Temple and Schur bounds for Fe₄ as a sulfide-bridged cubane

All 4 sites are Fe²⁺ (s = 2). H = Σ J Sᵢ·Sⱼ over 6 bonds (model values, cm⁻¹):
J = 180 on 2–3
J = 170 on 1–2
J = 150 on 1–3
J = 100 on 1–4, 2–4, 3–4
Bound E(S), the lowest energy of total spin S, and find the ground state's spin.

Bounds are rounded outwards (lower ones down, upper ones up), and the squared elements w and the terms of Schur's sum are rounded up. Errors and differences come from the printed numbers.

With S(…) summing spins, H is H₀ = 150 S₁·S₃ + 170 S(1,3)·S₂ + 100 S(1,2,3)·S₄ plus V = 10 S₂·S₃. If S(1,3) and S(1,2,3) have spins a and b, H₀ has Kambe's levels ε = −10 a(a+1) + 35 b(b+1) + 50 S(S+1) − 1710. Also 10 S₂·S₃ ≥ −10×2×(2 + 1) = −60.

By Weyl, a sector's nth level is at least its nth ε − 60; ρ is this bound for n = 2. Its first Kambe state has ⟨H⟩ = η ≥ E, where each bond of V adds J × projection factors × the dot product of the groups it joins. V's squared elements w to other states follow from 6j symbols, and only nonzero ones are listed. Temple gives E ≥ η − Σw/(ρ − η) if η < ρ. The Schur complement gives E ≥ L if L < ρ and Σ w/(ε − 60 − L) ≤ η − L.

S = 0, 5 multiplets: (a, b) = (4, 2) at ε = −1700, (3, 2) at −1620, (2, 2) at −1560, (1, 2) at −1520, …
  η = −1700 + 10×(1/2)×(−10) = −1750, and ρ = −1680.
  To (3, 2) at −1620: w = 10²×9/7 < 128.6
  Temple: E ≥ −1750 − 128.6/70 ≥ −1751.84.
  Schur: L = −1751.8 works, as 128.6/71.8 ≤ 1.792 ≤ 1.8.

S = 1, 12 multiplets: (a, b) = (3, 1) at ε = −1660, (2, 1) at −1600, (4, 2) at −1600, (1, 1) at −1560, …
  η = −1660 + 10×(1/2)×(−8) = −1700, and ρ = −1660.
  To (2, 1) at −1600: w = 10²×8/5 = 160
  Temple: E ≥ −1700 − 160/40 ≥ −1704.00.
  Schur: L = −1703.67 works, as 160/43.67 ≤ 3.664 ≤ 3.67.

Diagonalization certifies −1751.29974 ≤ E(0) ≤ −1751.29973. Errors from that upper end, relative to η − E ≈ −1750 + 1751.29973 = 1.29973, with Schur and Ritz keeping the lowest Kambe states exactly:
  Weyl: ≥ −1760 (669%)
  Temple: ≥ −1751.84 (42%)
  1 state: ≥ −1751.8 (38%), ≤ −1750 (100%)
  2 states: ≥ −1751.3096 (0.76%), ≤ −1751.269 (2.4%)
  3 states: ≥ −1751.29991 (0.014%), ≤ −1751.29915 (0.045%)
Second-order perturbation theory, −1750 − 128.6/80 ≈ −1751.61, is too low by 24% of η − E.

For other spins Weyl gives E(2) ≥ −1530 from (2, 0), E(3) ≥ −1220 from (3, 1), E(4) ≥ −760 from (4, 2), and no less for the rest. So S = 0 is lowest, by between −1703.67 + 1751.29973 = 47.62973 and −1700 + 1751.29974 = 51.29974 cm⁻¹.